An electron in a disc with a magnetic field: local-energy bounds

In effective atomic units, H = ½(−i∇ + A)² acts in the 2D continuum region r < 8, with ψ = 0 at r = 8. The vector potential A_φ = 0.05r describes a uniform field B = 0.1. States go as e^(imφ). Bound E, the lowest level with m = −1, from both sides. Levels are counted within that sector.

Bounds, including intermediate ones, are rounded outwards (lower ones down, upper ones up). Gaps and shortfalls come from the printed numbers.

Here ½(m/r + A_φ)² = 0.5/r² − 0.05 + 0.00125r². Since −0.05 + 0.00125r² ≥ −0.05, and the lowest level without it is at least 0.1147, E ≥ 0.06470.

Put r = 8x and write the radial function as r f(x). On 0 < x < 1,
  Hf = [−25x f″ − 75f′ − (160x − 256x³)f]/(3200x).
The boundary condition is f(1) = 0. If f > 0 inside, E lies between the extremes of the local energy e = Hf/f (Barta). For e to stay finite, f needs f′(0) = 0 and f″(1) = −3f′(1).

For f = a₀ + a₁x + a₂x² + a₃x³ that means a₁ = 0, a₀ + a₁ + a₂ + a₃ = 0 and 3a₁ + 8a₂ + 15a₃ = 0, so f = 7 − 15x² + 8x³ = (1 − x)(7 + 7x − 8x²). Then e = (235 − 140x + 384x² + 224x³ − 256x⁴)/(2800 + 2800x − 3200x²), which is least near x = 0.25 and greatest at x = 1, so 0.068 ≤ E ≤ 0.18625.

Degree 4 allows:
  f = (1 − x)(3 + 3x − 6x² + 2x³) = 3 − 9x² + 8x³ − 2x⁴,
  f′ = −18x + 24x² − 8x³,
  f″ = −18 + 48x − 24x²,
  3200x·Hf = 1320x − 3000x² + 3408x³ − 1280x⁴ − 1984x⁵ + 2048x⁶ − 512x⁷,
  e = (165 − 210x + 216x² + 56x³ − 192x⁴ + 64x⁵)/(1200 + 1200x − 2400x² + 800x³).
Expand both polynomials in x^j(1 − x)^(5 − j):
j | numerator | denominator | ratio
0 | 165 | 1200 | 0.1375
1 | 615 | 7200 | 0.0854
2 | 1026 | 14400 | 0.0713
3 | 1094 | 12800 | 0.0855
4 | 553 | 5200 | 0.1063
5 | 99 | 800 | 0.1238
The denominators are positive, so f has no other zero and e is a weighted mean of the ratios. Rows 2 and 0, rounded outwards, prove 0.0712 ≤ E ≤ 0.1375. Subdivision sharpens that to 0.0848 ≤ E ≤ 0.1375, with e least near x = 0.45.

Degree 8 does better:
  f = (1 − x)(50 + 50x − 62x² − 63x³ + 38x⁴ + 67x⁵ − 64x⁶ + 16x⁷) = 50 − 112x² − x³ + 101x⁴ + 29x⁵ − 131x⁶ + 80x⁷ − 16x⁸,
  f′ = −224x − 3x² + 404x³ + 145x⁴ − 786x⁵ + 560x⁶ − 128x⁷,
  f″ = −224 − 6x + 1212x² + 580x³ − 3930x⁴ + 3360x⁵ − 896x⁶,
  3200x·Hf = 14400x + 375x² − 29880x³ − 25215x⁴ + 112368x⁵ − 130896x⁶ + 78816x⁷ − 5376x⁸ − 30976x⁹ + 20480x¹⁰ − 4096x¹¹,
  e = (14400 + 14775x − 15105x² − 40320x³ + 72048x⁴ − 58848x⁵ + 19968x⁶ + 14592x⁷ − 16384x⁸ + 4096x⁹)/(160000 + 160000x − 198400x² − 201600x³ + 121600x⁴ + 214400x⁵ − 204800x⁶ + 51200x⁷).
Expand both polynomials in x^j(1 − x)^(9 − j):
j | numerator | denominator | ratio
0 | 14400 | 160000 | 0.090000
1 | 144375 | 1600000 | 0.090234
2 | 621495 | 6841600 | 0.090841
3 | 1477245 | 16329600 | 0.090464
4 | 2154723 | 23865600 | 0.090286
5 | 2016567 | 22214400 | 0.090777
6 | 1206981 | 13292800 | 0.090800
7 | 451983 | 4988800 | 0.090600
8 | 97697 | 1075200 | 0.090864
9 | 9222 | 102400 | 0.090059
Rows 0 and 8, rounded outwards, prove 0.090000 ≤ E ≤ 0.090865. Subdivision sharpens that to 0.090000 ≤ E ≤ 0.090681, with e least at x = 0.

The next level in the sector is Δ ≈ 0.271 higher. Polynomials fitted to flatten e about a numerical solution's energy, checked exactly, give:
degree | lower | upper | gap/Δ | seconds
5 | 0.084 | 0.098 | 0.052 | 0.009
7 | 0.09019 | 0.09100 | 0.0030 | 0.01
9 | 0.090578 | 0.090606 | 1.0e-4 | 0.02
11 | 0.09059156 | 0.09059226 | 2.6e-6 | 0.02
14 | 0.0905919067 | 0.0905919081 | 5.2e-9 | 0.03

At E ≈ 0.09059 the eigenfunction's series begins 1 − 2.25x² + 2.11x⁴, and f/50 begins 1 − 2.24x² − 0.02x³ + 2.02x⁴ + 0.58x⁵. The printed f of degree 8 has ⟨r⟩ ≈ 4.278, against 4.277 for the eigenfunction (both uncertified). Its bounds are 0.0025 Δ apart, while its mean energy is only 4.9e-8 Δ above E (from unrounded values). The comparison bound falls short of the best upper bound by 0.096 Δ (potential's minimum).

The sector's lowest level of H + gr² is concave in g, with slope ⟨r²⟩. Local-energy bounds put it above 0.0925968 at g = 0.0001, above 0.0885773 at g = −0.0001 and below 0.0905920 at g = 0. The two chords give 20.048 ≤ ⟨r²⟩ ≤ 20.147.